The vorticity at which a superconducting ring nucleates in a non-uniform field

The linearized Ginzburg–Landau operator H = (−i∇ − A)² − 16r² acts on the continuum ring 1/2 < r < 1, with ψ = 0 at r = 1/2 and ∂ψ/∂r = −½ψ at r = 1. The field is B = −4 + 12r², in the hole too, so A_φ = −2r + 3r³. Which angular factor e^(imφ) has the lowest level E, and what is E?

Bounds are rounded outwards (lower ones down, upper ones up). Gaps come from the printed numbers.

The enclosed flux is Φ = −2r² + 3r⁴ quanta, and sector m has the potential (m − Φ)²/r² − 16r². Since −1/3 ≤ Φ ≤ 1, any m < −1 or m > 1 has a higher potential everywhere than the nearer of those two, and can't be lowest. Put r = 1/2 + ½x and call the radial function f(x). For f > 0 obeying the boundary conditions, a sector's lowest level lies within the range of Hf/f (Barta). When its numerator and denominator are expanded in x^j(1 − x)^(n − j), with n the larger degree, Hf/f is a weighted mean of the ratios of their coefficients. Numerical solutions suggest separating the sectors at −1.5.

m = 0: Hf = [−(256 + 256x)f″ − 256f′ − (231 + 753x + 867x² + 357x³ − 75x⁴ − 141x⁵ − 63x⁶ − 9x⁷)f]/(64 + 64x), with f′(1) = −(1/4)f(1).
  f = x(102 − 51x + 29x² − 40x³ + 12x⁴), f′ = 102 − 102x + 87x² − 160x³ + 60x⁴,
  Hf/f = (−15882 − 8961x + 45670x² − 81594x³ + 28062x⁴ + 25848x⁵ + 5286x⁶ − 5490x⁷ − 3372x⁸ − 567x⁹ + 396x¹⁰ + 108x¹¹)/(6528 + 3264x − 1408x² − 704x³ − 1792x⁴ + 768x⁵).
The ratios are −15882/6528 ≈ −2.43, −183663/75072 ≈ −2.45, −917450/390272 ≈ −2.35, −2694339/1210624 ≈ −2.23, −5296950/2487808 ≈ −2.13, −7445364/3551616 ≈ −2.10, −7660824/3588608 ≈ −2.13, −5689200/2561792 ≈ −2.22, −2902176/1263744 ≈ −2.30, −931008/409408 ≈ −2.27, −160896/78208 ≈ −2.06, −10496/6656 ≈ −1.58, all below −1.5.

m = −1: Hf = [−(256 + 512x + 256x²)f″ − (256 + 256x)f′ − (135 + 1112x + 1300x² + 840x³ + 186x⁴ − 216x⁵ − 204x⁶ − 72x⁷ − 9x⁸)f]/(64 + 128x + 64x²).
  f = x(26 − 13x − x²), f′ = 26 − 26x − 3x²,
  Hf/f = (11338 − 10005x − 16905x² − 3828x³ + 7384x⁴ + 8874x⁵ + 2682x⁶ − 996x⁷ − 906x⁸ − 189x⁹ − 9x¹⁰)/(1664 + 2496x − 64x² − 960x³ − 64x⁴).
The ratios are 11338/1664 ≈ 6.81, 103375/19136 ≈ 5.40, 403260/97280 ≈ 4.15, 861312/288064 ≈ 2.99, 1047808/550528 ≈ 1.90, 622656/709696 ≈ 0.88, −39168/624896 ≈ −0.06, −314368/370880 ≈ −0.85, −192000/141824 ≈ −1.35, −44288/31488 ≈ −1.41, −2560/3072 ≈ −0.83, all above −1.5.

m = 1: Hf = [−(256 + 512x + 256x²)f″ − (256 + 256x)f′ + (185 − 856x − 1940x² − 1608x³ − 378x⁴ + 216x⁵ + 204x⁶ + 72x⁷ + 9x⁸)f]/(64 + 128x + 64x²).
  f = x(44 − 22x + 21x² − 26x³ + 7x⁴), f′ = 44 − 44x + 63x² − 104x³ + 35x⁴,
  Hf/f = (−1588 − 19974x + 39501x² − 25002x³ − 43245x⁴ + 28500x⁵ + 24514x⁶ + 1788x⁷ − 5166x⁸ − 2478x⁹ − 255x¹⁰ + 270x¹¹ + 63x¹²)/(2816 + 4224x + 1344x² − 384x³ − 1536x⁴ − 768x⁵ + 448x⁶).
The ratios are −1588/2816 ≈ −0.56, −39030/38016 ≈ −1.03, −285021/233664 ≈ −1.22, −1077922/864896 ≈ −1.25, −2572488/2146368 ≈ −1.20, −4326528/3758592 ≈ −1.15, −5487104/4755520 ≈ −1.15, −5356032/4372608 ≈ −1.22, −3890688/2894016 ≈ −1.34, −1944320/1341568 ≈ −1.45, −591360/412416 ≈ −1.43, −87552/75264 ≈ −1.16, −3072/6144 ≈ −0.50, all above −1.5.

So the ground state has m = 0. Polynomials fitted to flatten Hf/f about the numerical energies, checked exactly, for it and for m = 1, which lies about 0.934 higher:
degree | E ≥ | E ≤ | m = 1 level ≥ | ≤ | E's gap/splitting | seconds
3 | −3.9 | 5.4 | −5 | 12 | 10 | 0.007
4 | −3.1 | 0.8 | −2.7 | 2.9 | 4.2 | 0.01
6 | −2.15 | −2.03 | −1.30 | −1.01 | 0.13 | 0.02
8 | −2.09164 | −2.09070 | −1.1600 | −1.1541 | 0.0010 | 0.03
11 | −2.091163 | −2.091151 | −1.157196 | −1.157119 | 1.3e-5 | 0.04
15 | −2.091157010 | −2.091156985 | −1.15715785 | −1.15715770 | 2.7e-8 | 0.07

The candidate sectors' lowest levels are about −0.198 (m = −1), −2.091 (m = 0) and −1.157 (m = 1).

The lowest sector as B is scaled:
factor | m | lower | upper
0.3 | 0 | −2.3166 | −2.3165
0.55 | 0 | −2.2639 | −2.2638
0.85 | 0 | −2.1599 | −2.1598
1 | 0 | −2.0912 | −2.0911
1.1 | 0 | −2.0393 | −2.0392